Delsarte–Yudin bounds for 31 particles on the sphere S² with the long-range repulsion −r

N = 31 classical particles lie on the unit sphere in ℝ³, and r is the chord between two. The energy E sums −r over all 465 pairs, and E₀ is its minimum.

Bounds are rounded outwards (lower ones down, upper ones up). Gaps come from the printed bounds, and shares of the gap are rounded so that they add up.

With t = x·y = 1 − r²/2, a pair has f(t) = −(2 − 2t)^(1/2). The zonal polynomials of S² are P₁ = t, P₂ = (3t² − 1)/2, P₃ = (5t³ − 3t)/2, P₄ = (35t⁴ − 30t² + 3)/8, P₅ = (63t⁵ − 70t³ + 15t)/8, P₆ = (231t⁶ − 315t⁴ + 105t² − 5)/16, P₇ = (429t⁷ − 693t⁵ + 315t³ − 35t)/16, … By the addition theorem, each structure factor S_k = 1 + (2/31) Σ_pairs P_k(t) is a sum of squares. For h = Σ c_k P_k,
E = 480.5 c₀ − 15.5 h(1) + Σ_pairs (f − h) + 15.5 Σ_(k≥1) c_k S_k,
so E₀ ≥ 480.5 c₀ − 15.5 h(1) if h ≤ f and c₁, c₂, … ≥ 0.

Where should h touch f? The uniform moments are ⟨t^j⟩ = 0, 1/3, 0, 1/5, 0, 1/7, 0, 1/9, 0, … If S₁ to S_m vanished, a particle's 30 partners would have Σ t^j = 31⟨t^j⟩ − 1 = −1, 28/3, −1, 26/5, −1, 24/7, −1, 22/9, −1, … up to j = m. Rule m, the Gauss or Radau quadrature for these sums, puts w partners at each root t of a polynomial. As f's derivatives are nonnegative, its Hermite interpolant there is an h ≤ f. Each has c_k ≥ 0, and proves E₀ ≥ 15.5 Σ w f. The last column is the rule's own 1 + Σ w P_(m+1)(t), which no real configuration can make negative. All entries are calculated from the unrounded t and w.
m | polynomial | t (w) | f(t) | lower bound | S_(m+1)
1 | 30t + 1 | −1/30 (30) | −1.438 | −668.5 | −14
2 | (t + 1)(87t − 25) | −1 (7.47), 0.287 (22.53) | −2.000, −1.194 | −648.6 | −15
3 | 81t² + 6t − 25 | −0.594 (14.9), 0.520 (15.1) | −1.785, −0.9800 | −641.73 | −9.8
4 | (t + 1)(125t² − 38t − 25) | −1 (3.29), −0.320 (15.22), 0.624 (11.48) | −2.000, −1.625, −0.8668 | −639.81 | −9.9
5 | 110t³ + 15t² − 60t − 3 | −0.786 (8.17), −0.050 (13.14), 0.699 (8.69) | −1.890, −1.449, −0.7754 | −638.912 | −7.0
6 | (t + 1)(665t³ − 165t² − 285t + 33) | −1 (1.82), −0.602 (9.58), 0.112 (11.43), 0.738 (7.18) | −2.000, −1.790, −1.333, −0.7241 | −638.599 | −6.3
7 | 525t⁴ + 140t³ − 390t² − 60t + 33 | −0.873 (4.93), −0.395 (9.31), 0.239 (9.61), 0.762 (6.15) | −1.936, −1.670, −1.234, −0.6893 | −638.4629 | −3.6
8 | (t + 1)(693t⁴ − 28t³ − 462t² + 12t + 33) | −1 (1.06), −0.759 (6), −0.272 (8.68), 0.299 (8.53), 0.772 (5.73) | −2.000, −1.876, −1.595, −1.184, −0.6758 | −638.4279 | −0.86
9 | 378t⁵ + 315t⁴ − 280t³ − 210t² + 30t + 15 | −0.958 (1.89), −0.712 (5.76), −0.244 (8.34), 0.308 (8.33), 0.773 (5.68) | −1.979, −1.850, −1.578, −1.176, −0.6744 | −638.4251 | 6.8
At m = 10, the rule has a root outside (−1, 1). Rule 9 has S₁₁ = 4.8, S₁₂ = −4.3, S₁₃ = 0.99, S₁₄ = 0.060, S₁₅ = 0.53.

For an explicit h of degree 7, round the nodes to −0.85, −0.85, −0.4, −0.4, 0.25, 0.25, 0.75, 0.75 (doubled where h is tangent). Calculated unrounded and shown to 6 decimals, f's divided differences are
order 0: −1.923538, −1.923538, −1.67332, −1.67332, −1.224745, −1.224745, −0.707107, −0.707107
order 1: 0.519875, 0.556041, 0.597614, 0.690116, 0.816497, 1.035276, 1.414214
order 2: 0.080368, 0.092386, 0.14231, 0.194432, 0.437559, 0.757875
order 3: 0.026706, 0.045386, 0.080188, 0.211415, 0.640631
order 4: 0.016981, 0.031639, 0.11411, 0.373232
order 5: 0.013325, 0.051544, 0.225323
order 6: 0.023887, 0.108612
order 7: 0.052953
h = −1.923538 + 0.519875(t + 0.85) + 0.080368(t + 0.85)² + 0.026706(t + 0.85)²(t + 0.4) + 0.016981(t + 0.85)²(t + 0.4)² + 0.013325(t + 0.85)²(t + 0.4)²(t − 0.25) + 0.023887(t + 0.85)²(t + 0.4)²(t − 0.25)² + 0.052953(t + 0.85)²(t + 0.4)²(t − 0.25)²(t − 0.75)
= −1.414397 + 0.707555t + 0.180818t² + 0.083571t³ + 0.024175t⁴ + 0.037535t⁵ + 0.090078t⁶ + 0.052953t⁷
= −1.336421 + 0.791436 P₁ + 0.177254 P₂ + 0.072576 P₃ + 0.033602 P₄ + 0.015629 P₅ + 0.006239 P₆ + 0.001975 P₇.
Here f − h = (t + 0.85)²(t + 0.4)²(t − 0.25)²(t − 0.75)² f⁽⁸⁾(ξ)/40320 ≥ 0, h(1) = −0.23771 and E₀ ≥ −638.466.

Rule 9 violates S₁₂ ≥ 0. Linear programs go further, with h ≤ f proved in interval arithmetic.
degree | k > 9 held at S_k ≈ 0 | nearest shells t (w) with w ≥ 0.01, uncertified | lower bound | next S_k ≤ −0.002 (k ≤ 28) | seconds
12 | 12 | −0.223 (7.7), 0.311 (8.23), 0.773 (5.67) | −638.4246 | S₁₃ = −3.6 | 0.1
13 | 12, 13 | −0.091 (3.38), 0.319 (7.88), 0.773 (5.64) | −638.4238 | S₁₄ = −2.4 | 0.09
14 | 12, 13, 14 | 0.078 (2.42), 0.333 (7.09), 0.774 (5.62) | −638.4232 | S₁₅ = −1.8 | 0.1
15 | 12, 13, 14, 15 | 0.199 (3.94), 0.361 (5.06), 0.774 (5.59) | −638.4227 | S₁₆ = −0.019 | 0.1
28 | 12, 13, 14, 15, 19, 23, 24 | 0.217 (4.44), 0.369 (4.47), 0.774 (5.59) | −638.4226 | – | 0.2

The best of 1000 numerical descents has, numerically, the point group C3v, 9 kinds of site and the Delaunay coordinations 5 (×12), 6 (×19), with t from −1 to 0.806. Its verified energy gives −638.4226 ≤ E₀ ≤ −638.4029. Random positions average −620.00, so the correlation energy (the amount that the upper bound saves) is 18.40. Relative to the correlation energy, the gap is 164% at degree 1, 55% at 2, 18% at 3, 7.6% at 4, 2.8% at 5, 1.1% at 6, 0.33% at 7, 0.14% at 8, 0.12% at 9, 0.12% at 12, 0.11% at 13, 0.11% at 14, 0.11% at 15 and 0.11% at 28.

Of the remaining gap of 0.0197, Σ (f − h) supplies 27.7% (all shares are uncertified, and from unrounded values). Here the trial's pairs are assigned to the relaxed optimum's nearest shell in t, for the first 7 of 9:
r | partners, relaxed | partners, trial | share of gap
0.672 | 5.59 | 5.61 | 25.7%
1.123 | 4.47 | 4.84 | 1.1%
1.252 | 4.44 | 4.06 | 0.2%
1.516 | 0.30 | 1.16 | 0.1%
1.583 | 6.23 | 4.45 | under 0.1%
1.685 | 2.32 | 3.1 | under 0.1%
1.858 | 1.33 | 1.94 | 0.1%
The S_k supply 72.3%, with 15.6% from those that the next table leaves out. Forbidding P_k at degree 28 adds the last column to the relative gap. A 0 means zero within the solvers' tolerance.
k | c_k | relaxed S_k | trial S_k | share of gap | loss
1 | 0.793 | 0 | 2.8×10⁻⁹ | under 0.1% | 1200%
2 | 0.180 | 0 | 3.1×10⁻⁶ | under 0.1% | 137%
6 | 0.00910 | 0 | 0.020 | 14.1% | 2.1%
7 | 0.00393 | 0 | 0.027 | 8.5% | 0.78%
8 | 0.00138 | 0 | 0.097 | 10.5% | 0.16%
9 | 0.000291 | 0 | 0.86 | 19.8% | 0.0040%
10 | 0 | 8.2 | 6.3 | 0% | 0
11 | 0 | 0.52 | 0.63 | 0% | 0
12 | 7.14×10⁻⁵ | 0 | 0.67 | 3.8% | 0.0059%

No slack term can exceed the gap, so a ground state has every r ≥ 0.35 (by interval bounds on the last f − h; the trial's least is 0.622) and S₁ ≤ 0.0197/(15.5c₁) ≤ 0.0017, or |Σx| ≤ 0.23.